The best order of 6 unequal ions in a linear harmonic trap

6 classical particles move on the x axis: 3 of kind A (charge q = 1, trap energy 0.5x²) and 3 of kind B (charge q = 3, trap energy 1.5x² − 0.3x). A pair at distance r adds qq′/r. Find the order in the ground state, and enclose its energy E₀.

Bounds, including the cost of other orders, are rounded outwards (lower ones down, upper ones up), and the closest rival's energy down and its slack up. Percentages come from the printed bounds.

In a fixed order each pair energy is convex in x′ − x, so it lies above its tangent at trial positions, a constant force qq′/r². The particles then decouple. With G the net force on one from the others and the linear term, minimizing kx²/2 − Gx, where k = q, gives E ≥ E_trial − Σ (kx − G)²/(2k) for that whole order. Take AABBBA at −2.85, −2.03, −0.98, 0.31, 1.65, 2.84. For each later particle, a row gives the distance, the pair energy and the force on that particle.
A₁ | 0.82, 1.2195, 1.487 | 1.87, 1.6043, 0.858 | 3.16, 0.9494, 0.3 | 4.5, 0.6667, 0.148 | 5.69, 0.1757, 0.031
A₂ | 1.05, 2.8571, 2.721 | 2.34, 1.2821, 0.548 | 3.68, 0.8152, 0.222 | 4.87, 0.2053, 0.042
B₃ | 1.29, 6.9767, 5.408 | 2.63, 3.4221, 1.301 | 3.82, 0.7853, 0.206
B₄ | 1.34, 6.7164, 5.012 | 2.53, 1.1858, 0.469
B₅ | 1.19, 2.521, 2.118
particle | G | kx | slack
A₁ | −2.824 | −2.85 | 0.00034
A₂ | −2.046 | −2.03 | 0.00013
B₃ | −3.036 | −2.94 | 0.0015
B₄ | 1.075 | 0.93 | 0.0035
B₅ | 4.865 | 4.95 | 0.0012
A₆ | 2.866 | 2.84 | 0.00034
The rows' pair energies sum to 4.6156 + 5.1597 + 11.1841 + 7.9022 + 2.521, and the trap adds 15.5290. The minimum for AABBBA is therefore in [46.9045, 46.9117].

trial for AABBBA | lower | upper | gap/E₀
equal spacing 1.1 from −2.95, matched to the equilibrium | 42.3 | 48.0 | 12%
equilibrium rounded to 0.1 | 46.81 | 46.94 | 0.28%
equilibrium rounded to 0.01 | 46.9045 | 46.9117 | 0.015%
equilibrium rounded to 0.001 | 46.910878 | 46.910927 | 0.00010%

The closest rival, AAABBB, taken at −2.93, −2.14, −1.46, −0.5, 0.79, 2.19, has the unbalanced forces 0.026, −0.045, 0.012, 0.027, −0.095, 0.065, so it can't go below its energy less its slack, 47.030 − 0.004 = 47.026. Certifying all 20 orders at their equilibria, in interval arithmetic, took 0.03 s. The table has the lowest 14 and the highest two.
rank | order | spacings | E, at least
1 | AABBBA | 0.82, 1.05, 1.30, 1.33, 1.20 | 46.910921
2 | AAABBB | 0.78, 0.68, 0.96, 1.29, 1.41 | 47.029
3 | AABABB | 0.81, 1.03, 0.92, 0.92, 1.40 | 47.269
4 | AABBAB | 0.81, 1.05, 1.29, 0.94, 1.01 | 47.293
5 | ABABBA | 1.21, 0.95, 0.93, 1.32, 1.19 | 47.339
6 | ABBBAA | 1.23, 1.33, 1.29, 1.02, 0.80 | 47.354
7 | ABBABA | 1.23, 1.32, 0.92, 0.95, 1.18 | 47.476
8 | ABABAB | 1.21, 0.94, 0.92, 0.93, 1.01 | 47.732
9 | ABAABB | 1.20, 0.91, 0.60, 0.90, 1.39 | 47.803
10 | ABBAAB | 1.22, 1.31, 0.89, 0.61, 0.98 | 47.96
11 | BABBAA | 1.00, 0.95, 1.28, 1.02, 0.80 | 48.06
12 | BAABBA | 0.96, 0.61, 0.90, 1.31, 1.19 | 48.15
13 | BABABA | 0.99, 0.94, 0.91, 0.95, 1.18 | 48.19
14 | BBABAA | 1.39, 0.91, 0.92, 1.01, 0.80 | 48.31
19 | BABAAB | 0.99, 0.93, 0.88, 0.61, 0.98 | 48.69
20 | BBAAAB | 1.37, 0.87, 0.58, 0.59, 0.96 | 49.07
The first equilibrium's energy is at most 46.910922. So 46.910921 ≤ E₀ ≤ 46.910922, and the ground state is AABBBA. Any other order costs at least 0.11 more, about 0.23% of E₀.